Error bounds on the occupation of π₅ in heptafulvene

Heptafulvene, C₈H₈, is the planar ring C(CH₂)–CH–CH–CH–CH–CH–CH, numbered 1 to 7 in that order, with C8 on C1. The ring atoms lie on a circle in the yz plane, with z pointing from its centre to C1 and numbers increasing from +z towards +y, and outside bonds are radial (120° angles within substituents). Its bonds, and their symmetric copies, are C1–C2 = 1.47, C2–C3 = 1.36, C3–C4 = 1.45, C4–C5 = 1.36, C1–C8 = 1.37 and C–H = 1.09 Å. Ĥ is the Coulomb Hamiltonian of 8 π electrons (48 more are frozen) in 8 orbitals: π₁² π₂² π₃² π₄² of Hartree–Fock (RHF) in cc-pVDZ, and the 4 virtual π combinations closest to the STO-3G space. Its rounded integrals define a finite-basis problem, not the continuum one. Energies are in mEh, with totals counted from E(RHF) = −307.557 Eh. The Fock levels are π₁ −496 (17% on C1), π₂ −404 (25% on C1), π₃ −386 (26% each on C3 and C6), π₄ −257 (30% on C8), π₅ 162 (22% each on C2 and C7), π₆ 204 (34% on C8), π₇ 416 (27% each on C4 and C5) and π₈ 430 (34% on C1). Percentages are uncertified weights of orbitals on atoms and, below, of vectors in excitations i → a of the RHF determinant (only the largest are listed).

ψ is the lowest of 900 ¹A₁ states (in C₂v), and A is the occupation of π₅, the number of electrons in that orbital. Operators are projected on these states. Atomic orbitals are the valence STO-3G functions, projected on the active orbitals and Löwdin-orthogonalized. Enclose ⟨A⟩ in ψ from the means E, a and standard deviations σ, Δ of Ĥ, A in trial states φ: Ritz vectors in the Hartree–Fock determinant's Krylov spaces. A sharp floor under the second level may be used. Bounds are rounded outwards. Widths are taken from the printed bounds; other table entries, intermediate steps and diagnostics use unrounded values.

As an exception, ratios quoted in the text come from the printed numbers. Bounds on sin θ are rounded up, and the worst-case cos θ down.

The one-electron matrix of A has the rounded eigenvalues 0 (×7), 1. Filling the unrounded ones from either end with 4 pairs gives A₋ = 0 ≤ A ≤ A₊ = 2. The determinant is an eigenstate of A, with Δ = 0, and its σ² = 272² is 5.6% π₄² → π₆², 4.9% π₃ π₄ → π₅ π₈ and 4.9% π₁ π₄ → π₅ π₇. The second ¹A₁ level (22% π₄ → π₆), rounded down, is β = 171. A verified Cholesky factorization of Ĥ − β plus a rank-one term proves that only ψ lies below it (this step needs the whole matrix, and is not timed below).

Write ψ = φ cos θ + χ sin θ, with χ ⊥ φ. Any admixture of levels above β adds to the spread of φ's energy, so (Temple, Eckart) tan θ ≤ σ/(β − E), which for Krylov 2 is 124.2/(171 + 85.9): at worst, sin θ = 0.436 and cos θ = 0.8999. If B ⪰ 0 has mean b in φ, Cauchy–Schwarz gives ⟨B⟩ ≥ ⟨ψ|B|φ⟩²/b ≥ (b cos θ − Δ sin θ)²/b for a positive bracket (Weinhold). Here a = 0.053 and Δ = 0.2722. For B = A the bracket is 0.053×0.8999 − 0.2722×0.436 = −0.071, which adds nothing to A₋. For B = 2 − A the bracket is 1.947×0.8999 − 0.2722×0.436 = 1.633, so ⟨A⟩ ≤ 2 − 1.633²/1.947 ≈ 0.7.

The same steps for each trial state, with the milliseconds taken to find it, give:
φ | dimension | ms | E | σ | a | Δ | sin θ ≤ | lower | upper
RHF | 1 | <0.1 | 0.0 | 272 | 0.000 | 0 | 0.847 | A₋ | 1.44
Krylov 2 | 2 | 2 | −85.9 | 124 | 0.053 | 0.272 | 0.436 | A₋ | 0.63
Krylov 4 | 4 | 4 | −100.7 | 33.2 | 0.097 | 0.368 | 0.122 | 0.02 | 0.22
Krylov 6 | 6 | 5 | −101.7 | 11.3 | 0.105 | 0.386 | 0.0413 | 0.075 | 0.140
Krylov 8 | 8 | 7 | −101.8 | 3.29 | 0.106 | 0.389 | 0.0121 | 0.097 | 0.116
Krylov 12 | 12 | 11 | −101.8 | 0.257 | 0.1067 | 0.389 | 0.000943 | 0.1059 | 0.1075
Krylov 16 | 16 | 14 | −101.8 | 0.0226 | 0.10667 | 0.389 | 8.28×10⁻⁵ | 0.10660 | 0.10674

The width at Krylov 16 is 0.13% of 0.107, the distance from RHF's 0 to the uncertified true 0.107.

Diagonalization (uncertified) gives E₀ = −101.82 and ⟨A⟩ = 0.106665, and locates the slack. For some of the trial states, the table compares the bound on sin θ that an exact E₀ would allow with the true value, and then shows what the error χ is made of and how much it changes ⟨A⟩:
φ | E − E₀ | Eckart's √((E − E₀)/(β − E₀)) | true sin θ | χ | unsigned cosine of χ and (A − a)φ | linear term, sin 2θ ⟨χ, Aφ⟩ | ⟨A⟩ − a
Krylov 2 | 16 | 0.25 | 0.16 | 62% doubles | 0.36 | 0.030 | 0.053
Krylov 4 | 1.1 | 0.064 | 0.045 | 70% doubles | 0.24 | 0.0078 | 0.0099
Krylov 6 | 0.12 | 0.021 | 0.014 | 58% doubles | 0.16 | 0.0017 | 0.0019
Krylov 8 | 0.0082 | 0.0055 | 0.0033 | 42% singles | 0.15 | 0.00038 | 0.00039
Krylov 12 | 6.1×10⁻⁵ | 0.00048 | 0.00033 | 61% singles | 0.083 | −2.1×10⁻⁵ | −2.1×10⁻⁵

At Krylov 4, the bound on sin θ is 2.7 times the truth: it allows for an error only 273 above E₀, while the root-mean-square excitation is 740.

With Krylov 16's sin θ ≤ 8.28×10⁻⁵, other observables are bounded too:
observable | range | RHF | a | Δ | lower | upper
C4–C5 π bond order, ½(u†v + v†u) summed over spin, for their atomic p_x orbitals u and v | [−1, 1] | 0.8852 | 0.83028 | 0.410 | 0.83020 | 0.83035
quadrupole moment Θ_xx, ½Σq(3x² − r²) over all charges q, about the centre of nuclear charge (in ea₀²) | [−20.9, 12.6] | −8.2463 | −8.1195 | 5.13 | −8.1204 | −8.1186